Two-electron density-matrix bounds for SnF⁺ at 2.3 Å, (10e, 8o)

The bond is stretched from 1.90 to 2.3 Å. H is the Coulomb Hamiltonian of 10 electrons in the 8 natural orbitals of a ¹A₁ CASSCF/def2-SVP (core potential on Sn) solution, with 10 inner orbitals (5 a₁, 1 a₂, 2 b₁, 2 b₂) kept full. This finite model is defined by its integrals in double precision, and its lower bounds say nothing about the continuum.

Orbitals (C2v labels; main atomic weights; outer means beyond the valence shells):
1 (a₁): σ; Sn 5s 64%, F 2s 31%
2 (a₁): σ*; F 2s 64%, Sn 5s 28%
3 (b₁), 4 (b₂): F 2pπ
5 (a₁): σ; F 2p 81%, Sn 5p 16%
6 (a₁): σ*; Sn 5p 49%, F 2p 12%, non-valence 34%
7 (b₁), 8 (b₂): outer F pπ

The determinant Φ with occupations |22222000⟩ lies at −312.4152 hartree. E is H's lowest singlet eigenvalue, in millihartree (mEh) from there, and −E will be called the correlation energy. How closely does each positivity condition bound E, and what does it forbid?

Energy bounds are rounded outwards (lower ones down, upper ones up). The gaps and percentages that follow come from the printed numbers, and are rounded down where marked ≥.

⟨H⟩ is linear in the one- and two-electron density matrices (the moments), so its minimum under conditions that every state obeys is a lower bound, here certified in interval arithmetic. The minimizing moments are called the optimum. With annihilators a, occupations n = a†a and their total N, ⟨B†B⟩ ≥ 0 for any linear combination B of monomials aa (D), a†a† (Q) or a†a (G). For aaa (T1) or a†aa (T2), the three-electron terms cancel in ⟨B†B + BB†⟩ ≥ 0. The moments are spin-invariant, and obey the sum rules ⟨X(N − 10)⟩ = ⟨XS_z⟩ = 0 for X = 1 or a†a. So the 10 electrons form 15 singlet and 30 triplet pairs, and the 6 holes 6 and 9. The 352 distinct moments fill blocks of these sizes.
operators | A₁ | A₂ | B₁ | B₂
D, Q, spin 0 | 16 | 4 | 8 | 8
D, Q, spin 1 | 8 | 4 | 8 | 8
G, spin 0 | 24 | 8 | 16 | 16
G, spin 1 | 24 | 8 | 16 | 16
T1, spin 1/2 | 52 | 32 | 42 | 42
T1, spin 3/2 | 12 | 16 | 14 | 14
T2, spin 1/2 | 160 | 96 | 128 | 128
T2, spin 3/2 | 64 | 48 | 56 | 56

H couples Φ by V = 202 mEh to a function with occupations |22220200⟩ that lies Δ = 1501 above it, so those two alone reach about Δ/2 − √(V² + Δ²/4) = −27. Full CI (328 ¹A₁ functions) gives a state Ψ with the leading weights |22222000⟩ 0.959, |22220200⟩ 0.0099, |22121110⟩ 0.0080, |22211101⟩ 0.0080, |22112011⟩ 0.0057, |22022020⟩ 0.0033 and occupations 1.999, 1.999, 1.978, 1.978, 1.962, 0.039, 0.022, 0.022. Ψ proves E ≤ −115.454 and is numerically exact, so a lower bound's gap to that is its own slack. Among cheaper upper bounds, CISD (44 functions) gives −109.5, CISDT (127 functions) gives −110.9 and CISDTQ (251 functions) gives −115.24.

In the ladder, Pauli caps each spin orbital at one electron. An eigenvalue is the least value of a condition's mean square over B with coefficients of norm 1, and the last column has those below −10⁻⁵ of the next two conditions, at each optimum.
conditions | E ≥ | gap | gap over −E | seconds | eigenvalues
D | −9028 | 8912.546 | 7720% | 0.07 | Q −4.0, G −20
D+Pauli | −6051 | 5935.546 | 5141% | 0.06 | Q −1.0, G −5.9
DQ | −687 | 571.546 | 495% | 0.09 | G −0.99, T1 −0.20
DG | −131.36 | 15.906 | 14% | 0.1 | Q −0.028, T1 −0.018
DQG | −118.59 | 3.136 | 2.7% | 0.2 | T1 −0.00095, T2 −0.0015
DQG+T1 | −118.05 | 2.596 | 2.2% | 0.4 | T2 −0.00087
DQG+T2 | −115.794 | 0.340 | 0.29% | 2.1 | –
DQG+T1+T2 | −115.794 | 0.340 | 0.29% | 2.3 | –

D alone lets orbital 1 [σ] hold 4.97 electrons, and Pauli closes 33% of the D gap.

The D+Pauli optimum violates Q, for example on orbitals 1 [σ] and 2 [σ*]. For B = a†₁↑a†₂↑, B†B = (1−n₁↑)(1−n₂↑) = 1 − n₁↑ − n₂↑ + n₁↑n₂↑ has the rounded mean 0.000 in Ψ, but −0.831 in that optimum. In all, Q closes 90% of the D+Pauli gap. Imposing this inequality alone gives E ≥ −5956, or 1.8% of the gain from Q. All of Q on these 2 orbitals gives E ≥ −5260, or 15% of that gain.

The DQ optimum violates G, for example on orbitals 3 [F 2pπ], 5 [σ], 6 [σ*] and 7 [outer F pπ]. Take B₁ = a†₇↑a₃↑, B₂ = a†₆↓a₅↓ and B₃ = a†₅↑a₆↑.
rounded mean of | Ψ | DQ
B₁†B₁ = n₃↑(1−n₇↑) = n₃↑ − n₃↑n₇↑ | 0.989 | 0.909
B₂†B₂ = n₅↓(1−n₆↓) = n₅↓ − n₅↓n₆↓ | 0.980 | 0.908
B₃†B₃ = (1−n₅↑)n₆↑ = n₆↑ − n₅↑n₆↑ | 0.018 | 0.090
B₁†B₂ = a†₃↑a₇↑a†₆↓a₅↓ = −a†₃↑a†₆↓a₇↑a₅↓ | 0.009 | 0.002
B₁†B₃ = a†₃↑a₇↑a†₅↑a₆↑ = −a†₃↑a†₅↑a₇↑a₆↑ | −0.039 | −0.284
B₂†B₃ = a†₅↓a₆↓a†₅↑a₆↑ = a†₅↑a†₅↓a₆↓a₆↑ | −0.100 | −0.286
For B = B₁ + B₂ + 3B₃, the last column gives ⟨B†B⟩ = 0.909 + 0.908 + 9×0.090 + 2×0.002 − 6×0.284 − 6×0.286 = −0.789, against 1.315 in Ψ. In all, G closes 99.5% of the DQ gap. Imposing this 3×3 block alone gives E ≥ −653, or 6.0% of the gain from G. All of G on these 4 orbitals gives E ≥ −472, or 38% of that gain.

The DG optimum violates Q, for example on orbitals 2 [σ*], 5 [σ] and 6 [σ*]. Take B₁ = a†₆↑a†₆↓, B₂ = a†₅↑a†₅↓ and B₃ = a†₂↑a†₂↓.
rounded mean of | Ψ | DG
B₁†B₁ = (1−n₆↑)(1−n₆↓) = 1 − n₆↑ − n₆↓ + n₆↑n₆↓ | 0.972 | 0.968
B₂†B₂ = (1−n₅↑)(1−n₅↓) = 1 − n₅↑ − n₅↓ + n₅↑n₅↓ | 0.011 | 0.012
B₃†B₃ = (1−n₂↑)(1−n₂↓) = 1 − n₂↑ − n₂↓ + n₂↑n₂↓ | 0.000 | 0.002
B₁†B₂ = a₆↓a₆↑a†₅↑a†₅↓ = a†₅↑a†₅↓a₆↓a₆↑ | −0.100 | −0.115
B₁†B₃ = a₆↓a₆↑a†₂↑a†₂↓ = a†₂↑a†₂↓a₆↓a₆↑ | −0.014 | −0.053
B₂†B₃ = a₅↓a₅↑a†₂↑a†₂↓ = a†₂↑a†₂↓a₅↓a₅↑ | 0.002 | −0.002
For B = B₁ + 4B₂ + 4B₃, the last column gives ⟨B†B⟩ = 0.968 + 16×0.012 + 16×0.002 − 8×0.115 − 8×0.053 − 32×0.002 = −0.216, against 0.300 in Ψ. In all, Q closes 80% of the DG gap. Imposing this 3×3 block alone gives E ≥ −130.11, or 9.8% of the gain from Q. All of Q on these 3 orbitals gives E ≥ −129.69, or 13% of that gain.

The DQG optimum violates T1, for example on orbitals 3, 4 [F 2pπ] and 7, 8 [outer F pπ]. Take B₁ = a₇↑a₄↓a₄↑ and B₂ = a₈↓a₄↑a₃↑ (braces are anticommutators).
rounded mean of | Ψ | DQG
{B₁†, B₁} = n₄↑n₄↓n₇↑ + (1−n₄↑)(1−n₄↓)(1−n₇↑) = 1 − n₄↑ − n₄↓ − n₇↑ + n₄↑n₄↓ + n₄↑n₇↑ + n₄↓n₇↑ | 0.01127 | 0.01132
{B₂†, B₂} = n₃↑n₄↑n₈↓ + (1−n₃↑)(1−n₄↑)(1−n₈↓) | 0.00635 | 0.00564
{B₁†, B₂} = −[n₄↑ + (1−n₄↑)]a†₄↓a†₇↑a₈↓a₃↑ = −a†₄↓a†₇↑a₈↓a₃↑ | −0.00770 | −0.00837
In the last column the cross term's size exceeds the Cauchy–Schwarz limit √(0.01132×0.00564) = 0.00799. For B = 2B₁ + 3B₂, ⟨B†B + BB†⟩ = 4×0.01132 + 9×0.00564 − 12×0.00837 = −0.00440, against 0.00983 in Ψ. In all, T1 closes 17% of the DQG gap. Imposing this 2×2 block alone gains next to nothing. All of T1 on these 4 orbitals gives E ≥ −118.49, or 19% of the gain from T1.

The DQG optimum violates T2, for example on orbitals 4 [F 2pπ] and 7, 8 [outer F pπ]. For B = a†₇↑a₈↑a₄↑, {B†, B} = n₄↑(1−n₇↑)n₈↑ + (1−n₄↑)n₇↑(1−n₈↑) = n₇↑ − n₄↑n₇↑ + n₄↑n₈↑ − n₇↑n₈↑ has the mean 0.0006 in Ψ, but −0.0005 in that optimum. In all, T2 closes 89% of the DQG gap. Imposing this inequality alone gives E ≥ −118.57, or 0.7% of the gain from T2. All of T2 on these 3 orbitals gives E ≥ −118.50, or 3.2% of that gain.

The DQG+T1 optimum violates T2, for example on orbitals 1 [σ], 2 [σ*] and 7 [outer F pπ]. Take B₁ = a†₁↓a₇↑a₂↑, B₂ = a†₂↓a₇↑a₁↑ and B₃ = a†₂↓a₇↑a₂↑.
rounded mean of | Ψ | DQG+T1
{B₁†, B₁} = (1−n₁↓)n₂↑n₇↑ + n₁↓(1−n₂↑)(1−n₇↑) = n₁↓ − n₁↓n₂↑ − n₁↓n₇↑ + n₂↑n₇↑ | 0.000301 | 0.000376
{B₂†, B₂} = n₁↑(1−n₂↓)n₇↑ + (1−n₁↑)n₂↓(1−n₇↑) | 0.000289 | 0.000299
{B₃†, B₃} = n₂↑(1−n₂↓)n₇↑ + (1−n₂↑)n₂↓(1−n₇↑) | 0.000040 | 0.000012
{B₁†, B₂} = −[n₇↑ + (1−n₇↑)]a†₂↑a†₂↓a₁↓a₁↑ = −a†₂↑a†₂↓a₁↓a₁↑ | −0.000267 | −0.000339
{B₁†, B₃} = −[n₂↑n₇↑ − (1−n₂↑)(1−n₇↑)]a†₂↓a₁↓ = (1 − n₂↑ − n₇↑)a†₂↓a₁↓ | −0.000029 | 0.000024
{B₂†, B₃} = [(1−n₂↓)n₇↑ − n₂↓(1−n₇↑)]a†₁↑a₂↑ = −(n₂↓ − n₇↑)a†₁↑a₂↑ | 0.000040 | 0.000034
For B = B₁ + B₂ − B₃, the last column gives ⟨B†B + BB†⟩ = 0.000376 + 0.000299 + 0.000012 − 2×0.000339 − 2×0.000024 − 2×0.000034 = −0.000107, against 0.000074 in Ψ. In all, T2 closes 87% of the DQG+T1 gap. Imposing this 3×3 block alone gains next to nothing. All of T2 on these 3 orbitals gives E ≥ −118.03, or 0.9% of the gain from T2.

The optima's moments, here and above, are uncertified. In this selection, n with no arrow counts both spins, and S is an orbital's spin.
rounded mean of | Ψ | DQG+T1+T2 | DQG+T1 | DQG | DQ
n₁, n₂ | 1.999 | 1.999 | 1.999 | 1.999 | 1.998
n₃, n₄ | 1.978 | 1.978 | 1.977 | 1.977 | 1.817
n₅ | 1.962 | 1.962 | 1.960 | 1.960 | 1.820
n₆ | 0.039 | 0.039 | 0.042 | 0.043 | 0.184
n₇, n₈ | 0.022 | 0.022 | 0.023 | 0.023 | 0.183
a†₆↑a†₆↓a₅↓a₅↑ | −0.100 | −0.100 | −0.106 | −0.106 | −0.286
a†₇↑a†₇↓a₃↓a₃↑ | −0.059 | −0.059 | −0.061 | −0.062 | −0.284
a†₆↑a†₆↓a₂↓a₂↑ | −0.014 | −0.014 | −0.016 | −0.018 | −0.020
S₅·S₆ | −0.011 | −0.011 | −0.011 | −0.011 | −0.001
S₃·S₇ | −0.010 | −0.010 | −0.010 | −0.010 | −0.004

So −115.794 ≤ E ≤ −115.454. CISD provably holds at least 109.5/118.59 ≥ 92.3% of the correlation energy by DQG, and 109.5/115.794 ≥ 94.5% by DQG+T1+T2.